Bounds on the pair-binding energy of a 12-site piece of the triangular lattice in the attractive Hubbard model

The sites, with one orbital each, lie on a triangular grid:

   1       2   3
 4   5   6       7   8
   9      10  11  12

The 16 nearest-neighbour bonds are 2–3, 4–5–6, 7–8, 10–11–12, 1–4, 1–5, 2–6, 3–7, 4–9, 5–9, 6–10, 7–11, 7–12 and 8–12. The Hamiltonian is H = −t Σ hᵢⱼ + U Σ nᵢ↑nᵢ↓, where hᵢⱼ = Σσ (c†ᵢσ cⱼσ + h.c.) hops along a bond. Here t = 1 and U = −1, so energies are in units of t.

E(N) is the lowest energy of this finite lattice model with N electrons and any spin. We bound Δ = E(10) + E(8) − 2E(9).

Bounds are rounded outwards (lower ones down, upper ones up). Differences and percentages come from the printed numbers.

The one-electron levels are −2.8420, −2.6881, −1.5473, −1.0407, −0.1595, 0, 0.6507, 0.7929, 1.3777, 1.4571, 1.7509 and 2.2484, so nine free electrons leave an open shell, with one in the orbital at −0.1595. Site by site, the frontier orbital is (0.10, −0.06, 0.39, 0.18, −0.16, −0.40, 0.12, −0.58, 0.10, 0.16, 0.43, −0.21) at −0.1595.

energy | N = 8 | N = 9 | N = 10 | second difference
free electrons | −16.2362 | −16.3957 | −16.5552 | 0.0000
least interaction energy | −4 | −4 | −5 | −1
best determinant found (upper bounds) | −17.688 | −18.174 | −18.868 | −0.208
Lanczos vector (upper bounds) | −17.819 | −18.306 | −19.014 | −0.221

The Lanczos vectors have spins 0, 1/2 and 0. To prove Δ < 0, a lower bound on E(9) must exceed the mean of its neighbours' upper bounds, −18.4165. For each N we minimize ⟨H⟩ over moments for which ⟨A†B⟩ is a positive semidefinite matrix and ⟨A†(Σnᵢ − N)⟩ = 0, averaging over the symmetry (1↔9), and verify the dual solution in interval arithmetic. For N = 9 every multiplet has a member with total Sᶻ = ½, so that is fixed too. Rung 0 draws A and B from 1, cᵢσ, nᵢ, nᵢ↑nᵢ↓, cᵢ↑cᵢ↓ and the spins Sᵢ, and each later rung adds a family, all together with adjoints, spin-rotated images and i ↔ j.

rung | added | most moments | seconds | E(8) ≥ | E(9) ≥ | E(10) ≥ | Δ ≥ | Δ ≤
0 | – | 758 | 0.6 | −20.237 | −20.396 | −21.556 | −5.181 | 3.959
1 | nᵢ↓cᵢ↑ on the 12 sites | 1092 | 1 | −17.919 | −18.459 | −19.251 | −0.558 | 0.085
2 | c†ⱼ↓cᵢ↑cᵢ↓ on the 16 bonds | 2766 | 12 | −17.895 | −18.406 | −19.210 | −0.493 | −0.021

Rung 2 is the first to prove Δ < 0, so no chemical potential makes N = 9 the ground state. Moving one electron between two separate copies that hold 9 each lowers their total energy by 0.021 to 0.493. The last brackets on the three energies are 0.076, 0.100 and 0.196 wide, which makes that on Δ 0.472 wide, or 214% of the trial states' |Δ|.

Rung 2 gives these bounds when it is told less about the sector. With only the mean number fixed, it admits an equal mixture of 8 and 10 electrons, so no list of operators could prove Δ < 0.

rung 2 with | E(8) ≥ | E(9) ≥ | E(10) ≥ | Δ ≥ | Δ ≤
no condition on Sᶻ | −17.895 | −18.625 | −19.210 | −0.493 | 0.417
only ⟨Σnᵢ⟩ = N | −17.895 | −18.626 | −19.211 | −0.494 | 0.419

These are some of the last rung's uncertified moments, with the symmetry-averaged trial states' in brackets.

moment | N = 8 | N = 9 | N = 10
⟨n₁⟩ | 0.362 (0.359) | 0.420 (0.367) | 0.623 (0.376)
⟨n₂⟩ | 0.887 (0.905) | 0.877 (0.879) | 0.875 (0.852)
⟨n₃⟩ | 0.875 (0.893) | 1.039 (1.075) | 1.146 (1.238)
⟨n₄⟩ | 0.640 (0.636) | 0.667 (0.673) | 0.671 (0.698)
⟨n₅⟩ | 0.684 (0.681) | 0.705 (0.707) | 0.703 (0.712)
⟨n₆⟩ | 0.853 (0.843) | 1.004 (1.020) | 1.101 (1.198)
⟨n₇⟩ | 0.733 (0.736) | 0.727 (0.725) | 0.730 (0.720)
Σ⟨nᵢ↑nᵢ↓⟩ | 1.865 (1.728) | 2.243 (2.057) | 2.922 (2.632)

Around other electron numbers, rung 2 gives:

N | E(N) ≥ | E(N) ≤ | Δ ≥ | trial Δ | Δ ≤
5 | −13.248 | −13.211 | – | – | –
6 | −15.173 | −15.096 | 0.540 | 0.655 | 0.809
7 | −16.404 | −16.326 | −0.416 | −0.263 | −0.107
8 | −17.895 | −17.819 | 0.828 | 1.006 | 1.158
9 | −18.406 | −18.306 | −0.493 | −0.221 | −0.021
10 | −19.210 | −19.014 | 0.170 | 0.498 | 0.890
11 | −19.452 | −19.224 | −0.834 | −0.503 | −0.047
12 | −20.072 | −19.937 | 0.509 | 0.925 | 1.195
13 | −19.913 | −19.725 | – | – | –